Inner projections for a two-electron quantum dot

Two electrons in ℝ² have H = ½(p₁² + p₂² + r₁² + r₂²) + V in oscillator units, with V = 5/r at distance r. In effective atomic units that is ω = 1/25. E is the lowest level with relative angular momentum 2 (a singlet) and an unexcited centre of mass.

Bounds are rounded outwards (lower ones down, upper ones up). Gaps come from the printed numbers.

Write the state as f(r) times the free r² exp(−r²/4). On f, H = 4 + K + V, and means ⟨…⟩ have the weight r⁵ exp(−r²/2). Here Krᵏ = k rᵏ − k(k + 4) rᵏ⁻², so Kr = −5/r + r and Kr² = −12 + 2r². Its levels are 0, 2, 4, 6, … ⟨Krᵏ⟩ = 0 and ⟨r⟩ = μ = (15/8)√(π/2) ≈ 2.349964 give ⟨r⁻¹⟩ = (1/5)μ, ⟨r²⟩ = 6, ⟨r³⟩ = 7μ, ⟨r⁴⟩ = 48 and ⟨r⁵⟩ = 63μ.

Schwarz's inequality gives V ≥ |g⟩⟨g|/⟨g²/V⟩ for any g. Choosing g = (K − ε)f makes this weaker repulsion solvable: it lifts as many of K's levels above ε as the quadratic form G = ⟨fg⟩ + ⟨g²/V⟩ has negative directions. Try f = 1 + r, with Kf = −5/r + r and 1/V = r/5:
⟨f²⟩ = ⟨1 + 2r + r²⟩ = 1 + 2μ + 6 = 7 + 2μ
⟨f Kf⟩ = ⟨−5/r − 5 + r + r²⟩ = −μ − 5 + μ + 6 = 1
⟨rf²⟩ = ⟨r + 2r² + r³⟩ = μ + 12 + 7μ = 12 + 8μ
⟨rf Kf⟩ = ⟨−5 − 5r + r² + r³⟩ = −5 − 5μ + 6 + 7μ = 1 + 2μ
⟨r(Kf)²⟩ = ⟨25/r − 10r + r³⟩ = 5μ − 10μ + 7μ = 2μ.
So G ≈ 1.9400 − 13.980ε + 6.1599ε², negative from 0.148 to 2.121. K's next level is 2, so this proves only E − 4 ≥ 2. This f has the exact cusp, so (K + V)f = 5 + r, with mean 2.14529 and variance 0.0558. Temple's bound would need a mean below the free level 2.

At ε = 2.12, two levels must be lifted:
f = 1 + 0.077r − 0.17r²
g = −0.385/r − 0.08 − 0.08624r + 0.0204r²
⟨fg⟩ ≈ −0.08922
⟨g²/V⟩ ≈ 0.05045;
f = 1 + 0.94r + 0.26r²
g = −4.7/r − 5.24 − 1.0528r − 0.0312r²
⟨fg⟩ ≈ ⟨−4.7/r − 9.658 − 7.2004r − 2.383232r² − 0.303056r³ − 0.008112r⁴⟩ ≈ −48.46161
⟨g²/V⟩ ≈ ⟨4.418/r + 9.8512 + 7.470784r + 2.265325r² + 0.2870728r³ + 0.01313894r⁴ + 0.000194688r⁵⟩ ≈ 48.45742.
G ≈ [[−0.03877, 0.000477], [0.000477, −0.00419]] is negative definite, so E − 4 ≥ 2.12. Bazley's projection on 1, 2, 4, 8 and 16 of K's eigenfunctions gives 2.000, 2.1172, 2.11933, 2.11998 and 2.120133.

Building f from the first n of 1, r, r², …, with Rayleigh–Ritz in the same, encloses E − 4. Gaps are relative to V's shift of this level, about 2.12.
n | lower | upper | gap | time
2 | 1.99 | 2.13 | 6.6% | 8 ms
3 | 2.1201668 | 2.1201688 | 9.4×10⁻⁵% | 9 ms
4 | 2.120168103 | 2.120168116 | 6.1×10⁻⁷% | 10 ms
So 6.120168103 ≤ E ≤ 6.120168116.